Spin-1 Ising chain, with J₁, J₂, L, D and h

An infinite chain has spins S = 0 or ±1. The energy is the sum over i of w = J₁Sᵢ₋₁Sᵢ + J₂Sᵢ₋₂Sᵢ + LSᵢ₋₂Sᵢ₋₁²Sᵢ + DSᵢ² − hSᵢ. Bound the least energy per site, E₀, over all sequences, for (J₁, J₂, L, D, h) = (−3, 6, −4, 5, 1), (2, 1, 2, 2, 6) and (4, 4, 3, 6, 16).

A sequence is a walk v → v′ on 9 states, the last two symbols, and w(x) is the cost of appending x. For any function u, u(v′) − u(v) telescopes, so E₀ ≥ min [w + u(v′) − u(v)] over all steps. Any cycle's mean cost is an upper bound, and the best u reaches the minimum mean cycle.

For (−3, 6, −4, 5, 1), no step is cheaper than appending + to −0, so E₀ ≥ −6 + 5 − 1 = −2. Let fₖ(v) = min [w + fₖ₋₁(v′)], with f₀ = 0, be the least cost of k steps from v.

v | w(+) | w(0) | w(−) | f₁ | f₂ | f₃ | f₄
++ | 3 | 0 | 7 | 0 | 0 | 0 | −2
+0 | 10 | 0 | 0 | 0 | 0 | −2 | −2
+− | 9 | 0 | 1 | 0 | −2 | −2 | −2
0+ | 1 | 0 | 9 | 0 | 0 | 0 | −2
00 | 4 | 0 | 6 | 0 | 0 | 0 | 0
0− | 7 | 0 | 3 | 0 | −2 | −2 | −2
−+ | −1 | 0 | 11 | −1 | −1 | −1 | −2
−0 | −2 | 0 | 12 | −2 | −2 | −2 | −2
−− | 5 | 0 | 5 | 0 | −2 | −2 | −2

Cutting the walk into free pieces of k steps gives E₀ ≥ min fₖ/k = −2, −1, −2/3, −1/2. Karp's algorithm finds the cycle (+0−0), which gives E₀ ≤ −1/2, leaving gaps of 14%, 4.8%, 1.6%, 0. Gaps are relative to the full range of the energy per site, from the minimum to the maximum mean cycle, 21/2. Take u = min [fₖ + (1/2)k] over k = 0 to 4. Then no excess Δ = w + u(v′) − u(v) + 1/2 is negative:

v | u | Δ(+) | Δ(0) | Δ(−)
++ | 0 | 7/2 | 0 | 13/2
+0 | −1/2 | 11 | 1 | 0
+− | −1 | 10 | 0 | 3/2
0+ | 0 | 3/2 | 0 | 17/2
00 | 0 | 9/2 | 1/2 | 11/2
0− | −1 | 8 | 0 | 7/2
−+ | −1/2 | 0 | 1/2 | 11
−0 | −3/2 | 0 | 2 | 13
−− | −1 | 6 | 0 | 11/2

Δ vanishes along −0 → 0+ → +0 → 0− → −0, which repeats (+0−0), so E₀ = (D − J₂)/2 = −1/2. No other cycle ties. A cheapest fault, …(+0−0) ++0−0 (+0−0)…, pays 3/2 on 0+ → ++. Now vary J₂ alone. As E₀ is concave, certificates at the crossings and limits (not shown) prove the whole table.

a ground state | E₀ | range
(+) | J₂ − 3 | J₂ ≤ 3
(0) | 0 | 3 ≤ J₂ ≤ 5
(+0−0) | (5 − J₂)/2 | 5 ≤ J₂ ≤ 13
(++−−) | 9 − J₂ | J₂ ≥ 13

For (2, 1, 2, 2, 6), no step is cheaper than appending + to −−, so E₀ ≥ −2 − 1 − 2 + 2 − 6 = −9.

v | w(+) | w(0) | w(−) | f₁ | f₂ | f₃ | f₄
++ | 1 | 0 | 3 | 0 | −3 | −5 | −6
+0 | −3 | 0 | 7 | −3 | −5 | −6 | −8
+− | −3 | 0 | 7 | −3 | −8 | −8 | −11
0+ | −2 | 0 | 6 | −2 | −3 | −5 | −7
00 | −4 | 0 | 8 | −4 | −6 | −7 | −9
0− | −6 | 0 | 10 | −6 | −11 | −11 | −14
−+ | −5 | 0 | 9 | −5 | −5 | −8 | −10
−0 | −5 | 0 | 9 | −5 | −7 | −8 | −10
−− | −9 | 0 | 13 | −9 | −14 | −14 | −17

So E₀ ≥ min fₖ/k = −9, −7, −14/3, −17/4. Karp's algorithm finds the cycle (++0), which gives E₀ ≤ −5/3, leaving gaps of 50%, 36%, 20%, 18%. Gaps are relative to the full range, 44/3. Take u = min [fₖ + (5/3)k] over k = 0 to 4. Then no excess Δ = w + u(v′) − u(v) + 5/3 is negative:

v | u | Δ(+) | Δ(0) | Δ(−)
++ | 0 | 8/3 | 0 | 0
+0 | −5/3 | 0 | 2/3 | 8/3
+− | −14/3 | 0 | 8/3 | 8/3
0+ | −1/3 | 0 | 1/3 | 10/3
00 | −8/3 | 0 | 5/3 | 14/3
0− | −23/3 | 0 | 17/3 | 26/3
−+ | −10/3 | 0 | 10/3 | 28/3
−0 | −11/3 | 0 | 8/3 | 20/3
−− | −32/3 | 0 | 26/3 | 44/3

Δ vanishes along +0 → 0+ → ++ → +0, which repeats (++0), so E₀ = (J₁ + J₂ + 2D − 2h)/3 = −5/3. Other cycles, such as (++−), have no excess either. In all, 6 steps on 5 states lie on such cycles. The largest eigenvalue of their adjacency matrix is the root 1.2599 of x³ − 2, whose logarithm, 0.231, is the residual entropy per site. Now vary J₂ alone.

a ground state | E₀ | range
(+) | J₂ | J₂ ≤ −4
(+0) | (J₂ − 4)/2 | −4 ≤ J₂ ≤ 0
(++0) | (J₂ − 6)/3 | 0 ≤ J₂ ≤ 1
(++−) | (−4 − J₂)/3 | 1 ≤ J₂ ≤ 2
(++−−) | −J₂ | J₂ ≥ 2

For (4, 4, 3, 6, 16), no step is cheaper than appending + to −−, so E₀ ≥ −4 − 4 − 3 + 6 − 16 = −21.

v | w(+) | w(0) | w(−) | f₁ | f₂ | f₃ | f₄
++ | 1 | 0 | 11 | 0 | −6 | −12 | −16
+0 | −6 | 0 | 18 | −6 | −12 | −16 | −18
+− | −7 | 0 | 19 | −7 | −20 | −20 | −26
0+ | −6 | 0 | 18 | −6 | −6 | −12 | −18
00 | −10 | 0 | 22 | −10 | −16 | −16 | −22
0− | −14 | 0 | 26 | −14 | −27 | −27 | −33
−+ | −13 | 0 | 25 | −13 | −13 | −19 | −25
−0 | −14 | 0 | 26 | −14 | −20 | −20 | −26
−− | −21 | 0 | 33 | −21 | −34 | −34 | −40

So E₀ ≥ min fₖ/k = −21, −17, −34/3, −10. Karp's algorithm finds the cycle (++0), which gives E₀ ≤ −4, leaving gaps of 46%, 35%, 20%, 16%. Gaps are relative to the full range, 37. Take u = min [fₖ + 4k] over k = 0 to 4. Then no excess Δ = w + u(v′) − u(v) + 4 is negative:

v | u | Δ(+) | Δ(0) | Δ(−)
++ | 0 | 5 | 0 | 3
+0 | −4 | 0 | 0 | 7
+− | −12 | 0 | 4 | 9
0+ | −2 | 0 | 2 | 12
00 | −8 | 0 | 4 | 15
0− | −19 | 0 | 11 | 23
−+ | −9 | 0 | 9 | 26
−0 | −12 | 0 | 8 | 23
−− | −26 | 0 | 18 | 37

Δ vanishes along +0 → 0+ → ++ → +0, which repeats (++0), so E₀ = (J₁ + J₂ + 2D − 2h)/3 = −4. Other cycles, such as (++00), have no excess either. In all, 5 steps on 4 states lie on such cycles. The largest eigenvalue of their adjacency matrix is the root 1.2207 of x⁴ − x − 1, whose logarithm, 0.199, is the residual entropy per site. Now vary J₂ alone.

a ground state | E₀ | range
(+) | J₂ − 3 | J₂ ≤ −4
(+0) | (J₂ − 10)/2 | −4 ≤ J₂ ≤ −2
(++0) | (J₂ − 16)/3 | −2 ≤ J₂ ≤ 4
(++00) | −4 | 4 ≤ J₂ ≤ 7
(++−−) | 3 − J₂ | J₂ ≥ 7